An undecomino in the magnetic field B = 1.5

■ · · ■ ■
■ ■ ■ ■ ·
■ ■ ■ ■ ·

These unit squares have the origin at the picture's lower left corner. Bound the lowest eigenvalue λ₁ of the continuum (−i∇ − A)², with curl A = B and hard walls.

Bounds, including that on |A|, are rounded outwards (lower ones down, upper ones up). Percentages come from the printed bounds.

The flux is 1.5×11/2π = 2.63 quanta. Take A = B(−0.8y + 1.2, 0.2x − 0.5).

hull corner | A/B | squared
(0, 3) | (−1.2, −0.5) | 1.69
(0, 0) | (1.2, −0.5) | 1.69
(4, 0) | (1.2, 0.3) | 1.53
(5, 2) | (−0.4, 0.5) | 0.41
(5, 3) | (−1.2, 0.5) | 1.69

So |A| ≤ 1.3B, and by the triangle inequality no √λₙ moves faster than 1.3 per unit of B. If the bound so carried for level n exceeds Ritz value n − 1, Lehmann–Goerisch restores tight lower bounds below n. Each step thus spends at least one level. At B = 0, where Lehmann–Goerisch starts the chain from Liu's bound on a higher level, 3.0117 ≤ λ₁ ≤ 3.0118. Each row carries one bound to the next field, checks it against the Ritz value below it, and encloses λ₁ there.

at the old B | new B | carried bound | Ritz | λ₁
λ₁₉ ≥ 30.58 | 0.12 | (√30.58 − 0.156)² ≥ 28.87 | λ₁₈ ≤ 28.61 | 3.013 to 3.014
λ₁₈ ≥ 28.45 | 0.28 | (√28.45 − 0.208)² ≥ 26.27 | λ₁₇ ≤ 26.05 | 3.019 to 3.021
λ₁₇ ≥ 25.82 | 0.34 | (√25.82 − 0.078)² ≥ 25.03 | λ₁₆ ≤ 24.84 | 3.023 to 3.024
λ₁₆ ≥ 24.65 | 0.39 | (√24.65 − 0.065)² ≥ 24.00 | λ₁₅ ≤ 23.80 | 3.027 to 3.028
λ₁₅ ≥ 23.65 | 0.4 | (√23.65 − 0.013)² ≥ 23.52 | λ₁₄ ≤ 23.23 | 3.028 to 3.029
λ₁₄ ≥ 23.08 | 0.45 | (√23.08 − 0.065)² ≥ 22.45 | λ₁₃ ≤ 22.29 | 3.032 to 3.034
λ₁₃ ≥ 22.08 | 0.61 | (√22.08 − 0.208)² ≥ 20.16 | λ₁₂ ≤ 20.03 | 3.050 to 3.051
λ₁₂ ≥ 20.01 | 0.79 | (√20.01 − 0.234)² ≥ 17.97 | λ₁₁ ≤ 17.86 | 3.077 to 3.078
λ₁₁ ≥ 17.81 | 0.85 | (√17.81 − 0.078)² ≥ 17.15 | λ₁₀ ≤ 16.99 | 3.087 to 3.088
λ₁₀ ≥ 16.96 | 0.95 | (√16.96 − 0.13)² ≥ 15.90 | λ₉ ≤ 15.82 | 3.105 to 3.107
λ₉ ≥ 15.75 | 1.13 | (√15.75 − 0.234)² ≥ 13.94 | λ₈ ≤ 13.82 | 3.144 to 3.145
λ₈ ≥ 13.77 | 1.3 | (√13.77 − 0.221)² ≥ 12.17 | λ₇ ≤ 12.11 | 3.187 to 3.188
λ₇ ≥ 12.01 | 1.35 | (√12.01 − 0.065)² ≥ 11.56 | λ₆ ≤ 11.52 | 3.201 to 3.202
λ₆ ≥ 11.43 | 1.46 | (√11.43 − 0.143)² ≥ 10.48 | λ₅ ≤ 10.40 | 3.232 to 3.234
λ₅ ≥ 10.30 | 1.5 | (√10.30 − 0.052)² ≥ 9.968 | λ₄ ≤ 9.318 | 3.24512 to 3.24526

After 15 steps with 1376 quintic functions (3.4 s), 3.24512 ≤ λ₁ ≤ 3.24526, a width of 0.060% of the magnetic shift, which is about 3.24526 − 3.0117 = 0.23356. Also 4.744 ≤ λ₂ ≤ 4.746 and 7.197 ≤ λ₃ ≤ 7.200. The Landau bound λ₁ ≥ B reaches 46% of λ₁, and the diamagnetic bound, which is the field-free 3.0117, reaches 93%. Uncertified, the field-free state has the position covariance C ≈ [0.569, 0.002; 0.002, 0.140], so its shift B² det C/tr C ≈ 0.253 in the best linear gauge is 1.08 times the true one.